Anisotropic Rabi model with a Kerr term: third level of a sector

A doublet (σz = ±1, σ₊ = σ₋† = |↑⟩⟨↓|) couples to an untruncated oscillator a. In units of a's quantum,
H = a†a + 1.5σz + 0.02a†²a² + (aσ₊ + a†σ₋) + 0.6(a†σ₊ + aσ₋).
Enclose the third-lowest eigenvalue E among the states that H connects to |0,↓⟩ (no quanta).

Bounds are rounded outwards (lower ones down, upper ones up). Gaps come from the printed numbers.

aσ₊ annihilates |0,↓⟩, and a†σ₊ and a†σ₋ alternately generate |0,↓⟩, |1,↑⟩, |2,↓⟩, |3,↑⟩, |4,↓⟩, …. In this chain d(n) = ⟨n|H|n⟩ and β(n) = ⟨n−1|H|n⟩², counting sites from 0.
|2j,↓⟩: d(2j) = 2j − 1.5 + 0.02(2j)(2j−1) = 0.08j² + 1.96j − 1.5, β(2j) = 2j.
|2j+1,↑⟩: d(2j+1) = (2j+1) + 1.5 + 0.02(2j+1)(2j) = 0.08j² + 2.04j + 2.5, β(2j+1) = 0.36(2j+1).
Thus d = −1.5, 2.5, 0.54, 4.62, 2.74, 6.9, 5.1, 9.34, … and β = 0, 0.36, 2, 1.08, 4, 1.8, 6, 2.52, ….

For any weight q > 0, a link can lower the energy by at most qψ(n)² + (β/q)ψ(n−1)², by a completed square. So H ≥ diag R, with R(n) = d(n) − q(n) − β(n+1)/q(n+1) and q(0) = 0. For the tail, q(2j) = 0.5(2j) and q(2j+1) = 0.5(2j+1) give
R(2j) = 0.08j² + 1.96j − 1.5 − 0.5(2j) − 0.72 = 0.08j² + 0.96j − 2.22,
R(2j+1) = 0.08j² + 2.04j + 2.5 − 0.5(2j+1) − 2 = 0.08j² + 1.04j.
Beyond site 9, R(n) ≥ R(10) = 4.58 ≥ x = 1.247, so there the pivots of H − x, eliminated inwards by p(n) = d(n) − x − β(n+1)/p(n+1), are at least q(n). From q(10) = 5, rounding down:
p(9): 10.693 − 10/5 → 8.693
p(8): 6.373 − 3.24/8.693 → 6
p(7): 8.093 − 8/6 → 6.759
p(6): 3.853 − 2.52/6.759 → 3.48
p(5): 5.653 − 6/3.48 → 3.928
p(4): 1.493 − 1.8/3.928 → 1.034
p(3): 3.373 − 4/1.034 → −0.496
p(2): −0.707 + 1.08/0.496 → 1.47
p(1): 1.253 − 2/1.47 → −0.108
p(0): −2.747 + 0.36/0.108 → 0.586
With two negative pivots, Sylvester's law of inertia allows at most two levels below x, so E ≥ 1.247.

Cutting the chain after site 9 can only raise each level (Ritz). At x = 1.25, rounding up:
p(9): 10.69 → 10.69
p(8): 6.37 − 3.24/10.69 → 6.067
p(7): 8.09 − 8/6.067 → 6.772
p(6): 3.85 − 2.52/6.772 → 3.478
p(5): 5.65 − 6/3.478 → 3.925
p(4): 1.49 − 1.8/3.925 → 1.032
p(3): 3.37 − 4/1.032 → −0.505
p(2): −0.71 + 1.08/0.505 → 1.429
p(1): 1.25 − 2/1.429 → −0.149
p(0): −2.75 + 0.36/0.149 → −0.333
Three are negative, so E < 1.25.

Likewise, with more digits and enough sites to converge, for levels 1 to 4:
level | uncoupled | lower | upper
1 | −1.5 | −1.6165 | −1.6164
2 | 0.54 | −0.3844 | −0.3843
3 | 2.5 | 1.2486 | 1.2487
4 | 2.74 | 3.0762 | 3.0763
Levels 1 and 2 stay at least 1.23 apart.

Levels 2 to 4 have the mean spacing D ≈ 1.73. Each row is a separate certificate, whose pivots keep more digits than the worked ones.
last site kept | lower (pivots) | upper (chain cut there) | gap/D | time
2 | 0.02 (tail) | 3.30 | 1.9 | 3 ms
3 | 0.02 (tail) | 3.17 | 1.8 | 3 ms
5 | 1.22 | 1.35 | 0.075 | 4 ms
7 | 1.2471 | 1.2509 | 0.0022 | 4 ms
10 | 1.2486433 | 1.2486449 | 9.2e-7 | 4 ms
12 | 1.2486441956 | 1.2486441991 | 2.0e-9 | 4 ms
(tail): set by the least R further out.

The uncertified eigenvector's largest weights are 63.5% on |4,↓⟩, 16.9% on |3,↑⟩ and 7.4% on |5,↑⟩, with ⟨a†a⟩ ≈ 3.78 and ⟨σz⟩ ≈ −0.427.